Temple and Lehmann bounds for the Yukawa (Debye–Hückel) potential in the s wave

In the continuum in three dimensions, H = −½∇² + V(r) in atomic units, with V(r) = −e^(−0.01r)/r. Bound the lowest level E with ℓ = 0, using N-term polynomials in r times r e^(−r) or in r² times r e^(−0.3r²) as reduced radial functions. Errors are relative to the binding energy.

Bounds are rounded outwards (lower ones down, upper ones up). Errors and the gap come from the printed numbers; errors marked "under" are worst cases, rounded up.

Temple's bound, E ≥ ⟨H⟩ − σ²/(ρ − ⟨H⟩) with σ² = ⟨H²⟩ − ⟨H⟩², follows from (H − E)(H − ρ) ≥ 0. It needs a ρ above ⟨H⟩ and no higher than the rest of this sector's spectrum. Interval arithmetic shows V ≥ −1/r. That Coulomb potential, a constant plus ½[−b/r] with b = 2, adds ½[−b²/(2n + 2)²] to that constant for n nodes. It therefore has its second level at ½[−(2/4)²] ≈ −0.1250, so take ρ = −0.125. For reference, node counting gives −0.490074507 < E < −0.490074506. The tables give the N-term Ritz upper bound, that state's variance and Temple bound, and Lehmann's lower bound. Brackets give errors from the middle of the node count's interval.

For u = r e^(−r), Hu/u = 1/r − 0.5 − e^(−0.01r)/r. ⟨1/r⟩ = 1 and ⟨e^(−0.01r)/r⟩ = 40000/40401 ≈ 0.9900745031, so ⟨H⟩ ≈ −0.4900745031. The square is 1/r² − 1/r + 0.25 − 2e^(−0.01r)/r² + e^(−0.01r)/r + e^(−0.02r)/r², so ⟨H²⟩ ≈ 2.0000000 − 1.0000000 + 0.2500000 − 3.9800995 + 0.9900745 + 1.9801980 ≈ 0.2401730 and σ² ≈ 1.826×10⁻⁹, from unrounded values. Temple subtracts (1.826×10⁻⁹)/0.3651 ≈ 5.001×10⁻⁹.
With u normalized and ru added, the matrices of 1, H and H² are S ≈ [[1, 1.5], [1.5, 3]], H ≈ [[−0.490075, −0.735149], [−0.735149, −0.970371]] and G ≈ [[0.240173, 0.360271], [0.360271, 1.23052]]. From the unrounded entries, Ritz's equation is λ² + 0.31353135192λ − 0.086519298919 ≈ 0. Lehmann's bound, the best Temple bound in the span, is the root below ρ of det(G − ρH − λ(H − ρS)), here λ² − 2.6344863819λ − 1.5312676397 ≈ 0.
N | Ritz | its σ² | its Temple bound | Lehmann
1 | −0.4900745031 (6.9×10⁻⁷%) | 1.83×10⁻⁹ | −0.4900745082 (under 5×10⁻⁷%) | −0.4900745082 (under 5×10⁻⁷%)
2 | −0.49007450584 (under 3×10⁻⁷%) | 3.64×10⁻⁹ | −0.4900745159 (1.9×10⁻⁶%) | −0.4900745077 (under 4×10⁻⁷%)
3 | −0.4900745067 (under 2×10⁻⁷%) | 1.09×10⁻¹³ | −0.4900745068 (under 2×10⁻⁷%) | −0.4900745068 (under 2×10⁻⁷%)
At N = 3, the Ritz state's innermost 1% of probability carries 78% of σ², and its outermost 1% carries 4%.

For u = r e^(−0.3r²), Hu/u = 0.9 − 0.18r² − e^(−0.01r)/r. ⟨r²⟩ = 5/2 = 2.5 and ⟨e^(−0.01r)/r⟩ ≈ 0.864111, so ⟨H⟩ ≈ −0.414111. The square is 0.81 − 0.324r² + 0.0324r⁴ − 1.8e^(−0.01r)/r + 0.36r e^(−0.01r) + e^(−0.02r)/r², so ⟨H²⟩ ≈ 0.8100 − 0.8100 + 0.3375 − 1.5554 + 0.5155 + 1.1827 ≈ 0.4803 and σ² ≈ 0.3088. Temple subtracts 0.3088/0.2891 ≈ 1.068.
Adding r²u gives S ≈ [[1, 2.5], [2.5, 10.4167]], H ≈ [[−0.414111, −1.05697], [−1.05697, −1.31531]] and G ≈ [[0.480327, 0.697536], [0.697536, 3.07512]]. From the unrounded entries, Ritz's equation is λ² + 0.0825851λ − 0.137402 ≈ 0. Lehmann's is λ² − 0.00965687λ − 1.68551 ≈ 0.
N | Ritz | its σ² | its Temple bound | Lehmann
1 | −0.414 (16%) | 0.3088 | −1.483 (203%) | −1.483 (203%)
2 | −0.414 (16%) | 0.3017 | −1.458 (198%) | −1.294 (164%)
3 | −0.458 (6.5%) | 0.283 | −1.308 (167%) | −0.998 (104%)
4 | −0.4597 (6.2%) | 0.2935 | −1.337 (173%) | −0.951 (94%)
6 | −0.4719 (3.7%) | 0.2903 | −1.309 (167%) | −0.825 (68%)
8 | −0.4773 (2.6%) | 0.2848 | −1.286 (162%) | −0.750 (53%)
At N = 8 (0.8 s), the Ritz state's innermost 1% of probability carries 82% of σ², and its outermost 1% carries 1%.

With ρ = −0.125, the tables give at best −0.4900745068 ≤ E ≤ −0.4900745067, a gap of 2.0×10⁻⁸%.